TM gap above band 1 of a square photonic crystal of round rods, with plane group p4mm

Light in the plane of an infinite crystal obeys −∇²E = (2πν)² εE, for the field perpendicular to the plane, where ν is 1 over the vacuum wavelength. The cell is spanned by perpendicular vectors of length 1. With centres in fractional coordinates, ε = 9 in a disc of radius 0.27 centred at (1/2, 1/2); and ε = 1 elsewhere. Bound max ν₁(k) and min ν₂(k) over the Brillouin zone.

Bounds, including that on |k|, are rounded outwards (lower ones down, upper ones up). So are the percentages that bound gap/midgap, which come from the printed bounds on ν.

Wave vectors are listed in the reciprocal basis, so exp(2πi G·r) is periodic for integers G = (h, j), and |G|² = h² + j². The discs fill f = π×0.27² ≈ 0.2290 of the cell. So ε has mean 2.832 and Fourier coefficients 8 × f F S, where F = 2J₁(x)/x at x = 2π|G| × radius, and S is the mean of exp(−2πi G·r) over the centres. These are the first few, with each entry calculated from unrounded values:

G | G² | x | F | S | coefficient
(1, 0) | 1 | 1.70 | 0.681 | −1 | −1.248
(1, 1) | 2 | 2.40 | 0.434 | 1 | 0.795
(2, 0) | 4 | 3.39 | 0.107 | 1 | 0.197
(2, 1) | 5 | 3.79 | 0.008 | −1 | −0.015
(2, 2) | 8 | 4.80 | −0.124 | 1 | −0.228
(3, 0) | 9 | 5.09 | −0.132 | −1 | 0.242
(3, 1) | 10 | 5.36 | −0.129 | 1 | −0.236

Write [g] for a function's matrix in the kept plane waves. Ritz's method, with [ε], gives upper bounds. By Cauchy–Schwarz, multiplication by a positive g is at least the operator that is [1/g]⁻¹ on those waves and 0 on the rest. Apply that to g = c − ε, with a constant c > 9. The omitted waves then decouple and see ε = c. So replacing [ε] by c − [1/g]⁻¹ gives lower bounds, so long as each omitted wave has |k + G|² ≥ cν².

For example, at k = (1/2, 0) keep the two waves with |k + G|² = 0.25, the next having 1.25. The better standing wave puts 0.2290 + 0.1559 of its square in the discs, so ν₁² ≤ 0.25/(0.3849×9 + 0.6151×1), or ν₁ ≤ 0.248. For ν = 0.225, c ≈ 24.69, and the replacement's larger eigenvalue is c − 1/(0.3849×0.063735 + 0.6151×0.042212) ≈ 4.887, at most |k|²/ν² ≈ 4.938. So ν₁ ≥ 0.225 there.

Symmetry and time reversal leave 1/8 of the zone, a triangle with corners Γ = (0, 0), X = (1/2, 0) and M = (1/2, 1/2). There |k| ≤ 0.70711, so c = (least omitted |G| − 0.70711)²/0.53², rounded down, serves up to ν = 0.53. Where a coarse search puts the edges:

waves | next G² | c | ν₁ at M | ν₂ at X | time
13 | 5 | 8.32 | ≤ 0.280, no lower bound | ≤ 0.373, no lower bound | 4 ms
45 | 16 | 38.6 | [0.2758, 0.2774] | [0.3624, 0.3661] | 8 ms
137 | 45 | 128 | [0.27700, 0.27724] | [0.36511, 0.36565] | 38 ms
349 | 113 | 350 | [0.277174, 0.277226] | [0.36547, 0.36560] | 0.3 s

With 349 waves, the symmetry points and corners have:

k | vacuum ν² | ν₁ | ν₂
Γ | 0, 1 (×4) | [0.000, 0.001] | [0.496, 0.497]
X | 1/4 (×2) | [0.232, 0.233] | [0.365, 0.366]
M | 1/2 (×4) | [0.277, 0.278] | [0.432, 0.433]

The quadratic form is convex in k. So on a triangle, the top Ritz value in the centre's lowest state is greatest at a corner, and bounds ν₁ from above. Five triangles give ν₁ ≤ 0.2843:

corners | its ν there
Γ, X, (1/4, 1/4) | 0.0469, 0.2780, 0.1991
(1/4, 1/4), X, (1/2, 1/4) | 0.2155, 0.2443, 0.2668
(1/4, 1/4), (1/2, 1/4), (3/8, 3/8) | 0.2109, 0.2684, 0.2615
(3/8, 3/8), (1/2, 1/4), (1/2, 3/8) | 0.2646, 0.2567, 0.2725
(3/8, 3/8), (1/2, 3/8), M | 0.2665, 0.2719, 0.2843

For ν₂, take the lower-bound form, replace it by its tangent in k at the centre, and add a large penalty, of rank one, on its own lowest state there. The least eigenvalue is then at most ν₂², and concave in k, so it's least at a corner. Five triangles give ν₂ ≥ 0.3371:

corners | its ν there
Γ, (1/4, 0), (1/4, 1/4) | 0.4898, 0.4272, 0.4220
(1/4, 0), (3/8, 1/8), (1/4, 1/4) | 0.4253, 0.3903, 0.4293
(1/4, 0), X, (3/8, 1/8) | 0.4215, 0.3413, 0.3918
(1/4, 1/4), X, (1/2, 1/4) | 0.4166, 0.3371, 0.3822
(1/4, 1/4), (1/2, 1/4), M | 0.4053, 0.3849, 0.4078

Now bisect the worst cell repeatedly, each half keeping its parent's bound if that is better.

triangles | max ν₁ ≤ | min ν₂ ≥ | gap/midgap ≥ | time
1 + 1 | 0.3600 | 0.3134 | not proved | 0.1 s
5 + 5 | 0.2843 | 0.3371 | 16.9% | 0.6 s
20 + 20 | 0.2773 | 0.3652 | 27.3% | 2.5 s
20 + 80 | 0.2773 | 0.3654 | 27.4% | 7.2 s

So 0.2773 < ν < 0.3654 has no TM mode. Conversely ν₁ ≥ 0.277174 at M and ν₂ ≤ 0.3656 at X, which encloses both edges and limits the ratio to 27.6%. Before rounding, the cutoff's uncertainty in those two levels makes up nearly all of the enclosures' combined width. Those two Ritz states hold 96% and 63% of their electric energy where ε = 9.

TE modes fill this gap: band 1 runs from 0 at Γ to above 0.432 at M.

With 145 waves and other sizes:

radius | max ν₁ | min ν₂
0.225 | [0.301, 0.303] | [0.414, 0.416]
0.255 | [0.284, 0.285] | [0.381, 0.382]
0.285 | [0.270, 0.271] | [0.349, 0.350]
0.315 | [0.260, 0.261] | [0.320, 0.321]

Raising ε anywhere lowers every frequency, so 0.303 < ν < 0.32 stays free of TM modes even if each radius errs independently by up to 0.045.